Beyond T2 with three-electron density matrices: the prop-2-eniminium ion (H₂CCHCHNH₂⁺) with C1–C2 at 2.7 Å, (6e, 6o)

The model geometry is planar Cs, with these bond lengths in Å: C1–C2 1.34; C2–C3 1.42; C3–N 1.29; C1–H1 1.08; C1–H2 1.08; C2–H3 1.08; C3–H4 1.09; N–H5 1.02; N–H6 1.02. Angles: C3–C2–C1 122°, N–C3–C2 124°, H3–C2–C1 121°, H1–C1–C2 121°, H2–C1–C2 122°, H4–C3–C2 118°, H5–N–C3 121°, H6–N–C3 122°. Dihedrals: N–C3–C2–C1 180°, C3–C2–C1–H1 180°, H5–N–C3–C2 0°. From there C1–C2 is set to 2.7 Å, the pieces moving rigidly. H is the Coulomb Hamiltonian of 6 electrons in the 6 natural orbitals of a ¹A′ CASSCF/6-31G solution, with 12 inner orbitals (11 a′, 1 a″) kept full. This finite model is defined by its integrals in double precision, and its lower bounds say nothing about the continuum.

Orbitals (Cs labels; main atomic weights):
1 (a′): σ(C2–H3); H3 1s 41%, C2 2p 37%
2 (a′): σ(C1–C2); C2 2p 41%, C1 2p 35%
3 (a″): π(C1–C2); C1 2p 47%, C2 2p 43%
4 (a″): π*(C1–C2); C1 2p 53%, C2 2p 38%
5 (a′): σ*(C1–C2); C1 2p 41%, C2 2p 31%
6 (a′): σ*(C2–H3); H3 1s 56%, C2 2p 27%

The determinant Φ with occupations |222000⟩ lies at −170.7902 hartree. E is H's lowest singlet eigenvalue, in millihartree (mEh) from there, and −E will be called the correlation energy. How much of the gap that the two-electron conditions leave do the four three-electron conditions close, and which of them matter?

Energy bounds are rounded outwards (lower ones down, upper ones up). The gaps and percentages that follow come from the printed numbers, except the last sentence's shares, which are rounded to add up to 100%.

⟨H⟩ is linear in the one- and two-electron density matrices (the moments), so its minimum under conditions that every state obeys is a lower bound, here certified in interval arithmetic. The minimizing moments are called the optimum. With annihilators a, occupations n = a†a and their total N, ⟨B†B⟩ ≥ 0 for any linear combination B of monomials aa (D), a†a† (Q) or a†a (G). For aaa (T1) or a†aa (T2), the three-electron terms cancel in ⟨B†B + BB†⟩ ≥ 0. The moments are spin-invariant, and obey the sum rules ⟨X(N − 6)⟩ = ⟨XS_z⟩ = 0 for X = 1 or a†a.

Full CI (95 ¹A′ functions) gives a state Ψ with the leading weights |222000⟩ 0.438, |220200⟩ 0.261, |211110⟩ 0.138, |202020⟩ 0.084, |200220⟩ 0.066, |022002⟩ 0.0033. With such a weight, Φ may lie well above the Hartree–Fock determinant, which would make relative gaps look smaller. Ψ proves E ≤ −272.5786 and is numerically exact, so a lower bound's gap to that is its own slack. With two-electron moments alone:
conditions | E ≥ | gap | gap over −E | seconds
DQG | −281.34 | 8.7614 | 3.2% | 0.07
DQG+T1 | −275.31 | 2.7314 | 1.0% | 0.1
DQG+T1+T2 | −273.661 | 1.0824 | 0.40% | 0.6

T1 and T2 each ask only that a sum of two squares be positive. With three-electron moments as further unknowns, each square can be held positive alone: ⟨B†B⟩ ≥ 0 for B of type aaa (D3) and a†a†a† (Q3), which add up to T1, and a†aa (E3) and a†a†a (F3), which add up to T2. The sum rules, now also with X = a†a†aa, tie the 20 electron triples to the 15 pairs. The unknowns grow from 204 to 1,579, and the new conditions are matrices of these sizes, by spatial symmetry.
operators | a′ | a″
D3, Q3, spin 1/2 | 36 | 34
D3, Q3, spin 3/2 | 8 | 12
E3, F3, spin 1/2 | 112 | 104
E3, F3, spin 3/2 | 44 | 46

Each line below adds some of them to DQG+T1+T2. An eigenvalue is the least value of a condition's mean square over B with coefficients of norm 1, and the last column has those below −10⁻⁵ of the conditions left out, at the optimum found. That optimum is uncertified. Its three-electron moments do not enter ⟨H⟩ and need not be unique, so one violated inequality can sometimes be mended at no cost, even where the whole condition cannot.
added | E ≥ | gap over −E | share of the DQG+T1+T2 gap closed | seconds | eigenvalues
D3 and Q3 | −273.395 | 0.30% | 25% | 3.1 | E3 −0.011, F3 −0.012
E3 | −272.6246 | 0.017% | 96% | 4.6 | D3 −0.00002, Q3 −0.00039, F3 −0.00049
F3 | −272.6238 | 0.017% | 96% | 4.8 | D3 −0.00060, Q3 −0.00002, E3 −0.00063
E3 and F3 | −272.5939 | 0.0056% | 99% | 5.8 | –
all four | −272.5936 | 0.0055% | 99% | 6.1 | –

With D3 and Q3, the optimum violates F3, for example on orbitals 2 [σ(C1–C2)], 3 [π(C1–C2)], 4 [π*(C1–C2)] and 5 [σ*(C1–C2)]. Take B₁ = a†₄↑a†₅↑a₃↓ and B₂ = a†₂↑a†₄↑a₄↓.
rounded mean of | Ψ | optimum
B₁†B₁ = n₃↓(1−n₄↑)(1−n₅↑) = n₃↓ − n₃↓n₄↑ − n₃↓n₅↑ + n₃↓n₄↑n₅↑ | 0.4429 | 0.4562
B₂†B₂ = (1−n₂↑)(1−n₄↑)n₄↓ | 0.0168 | 0.0187
B₁†B₂ = −(1−n₄↑)a†₂↑a†₃↓a₅↑a₄↓ | −0.0857 | −0.0950
In the last column the cross term's size exceeds the Cauchy–Schwarz limit √(0.4562×0.0187) = 0.0924. For B = B₁ + 5B₂, ⟨B†B⟩ = 0.4562 + 25×0.0187 − 10×0.0950 = −0.0263, against 0.0059 in Ψ. T2 lets this pass, because the optimum's ⟨BB†⟩ is about 0.24, which makes up for it. Imposing this 2×2 block alone gives E ≥ −273.381, closing 1.7% of the gap of that rung.

With F3, the optimum violates E3, for example on orbitals 1 [σ(C2–H3)], 2 [σ(C1–C2)], 3 [π(C1–C2)], 5 [σ*(C1–C2)] and 6 [σ*(C2–H3)]. Take B₁ = a†₃↓a₁↓a₁↑, B₂ = a†₃↓a₂↓a₂↑, B₃ = a†₃↓a₅↓a₅↑ and B₄ = a†₃↓a₆↓a₆↑.
rounded mean of | Ψ | optimum
B₁†B₁ = n₁↑n₁↓(1−n₃↓) = n₁↑n₁↓ − n₁↑n₁↓n₃↓ | 0.39649 | 0.39585
B₂†B₂ = n₂↑n₂↓(1−n₃↓) | 0.26438 | 0.26390
B₃†B₃ = (1−n₃↓)n₅↑n₅↓ | 0.06682 | 0.06673
B₄†B₄ = (1−n₃↓)n₆↑n₆↓ | 0.00326 | 0.00324
B₁†B₂ = (1−n₃↓)a†₁↑a†₁↓a₂↓a₂↑ | 0.00078 | 0.00092
B₁†B₃ = (1−n₃↓)a†₁↑a†₁↓a₅↓a₅↑ | −0.00147 | −0.00163
B₁†B₄ = (1−n₃↓)a†₁↑a†₁↓a₆↓a₆↑ | −0.03490 | −0.03488
B₂†B₃ = (1−n₃↓)a†₂↑a†₂↓a₅↓a₅↑ | −0.13245 | −0.13215
B₂†B₄ = (1−n₃↓)a†₂↑a†₂↓a₆↓a₆↑ | −0.00133 | −0.00193
B₃†B₄ = (1−n₃↓)a†₅↑a†₅↓a₆↓a₆↑ | 0.00077 | 0.00061
For B = B₁ + 3B₂ + 6B₃ + 10B₄, the last column gives ⟨B†B⟩ = 0.39585 + 9×0.26390 + 36×0.06673 + 100×0.00324 + 6×0.00092 − 12×0.00163 − 20×0.03488 − 36×0.13215 − 60×0.00193 + 120×0.00061 = −0.01441, against 0.04087 in Ψ. T2 lets this pass, because the optimum's ⟨BB†⟩ is about 68, which makes up for it. Imposing this 4×4 block alone gains next to nothing.

The optima can be compared with Ψ. In this selection, n with no arrow counts both spins, and S is an orbital's spin.
rounded mean of | Ψ | all four | DQG+T1+T2 | DQG
n₁ | 1.980 | 1.980 | 1.980 | 1.977
n₂ | 1.555 | 1.555 | 1.553 | 1.585
n₃ | 1.197 | 1.198 | 1.240 | 1.233
n₄ | 0.802 | 0.802 | 0.760 | 0.766
n₅ | 0.446 | 0.446 | 0.447 | 0.416
n₆ | 0.019 | 0.019 | 0.020 | 0.023
a†₄↑a†₄↓a₃↓a₃↑ | −0.417 | −0.417 | −0.406 | −0.461
a†₅↑a†₅↓a₂↓a₂↑ | −0.327 | −0.327 | −0.324 | −0.375
a†₆↑a†₆↓a₁↓a₁↑ | −0.087 | −0.087 | −0.087 | −0.092
S₂·S₃ | −0.082 | −0.082 | −0.089 | −0.032
S₃·S₅ | −0.054 | −0.054 | −0.045 | −0.005

So −272.5936 ≤ E ≤ −272.5786. The three-electron conditions divide the gap by about 1.0824/0.0150 = 72, for 10 times the run time. What is left is the sum of the certificate's squares in Ψ. In the one found, before rounding, E3 holds 50%, F3 holds 47% and the others 3%.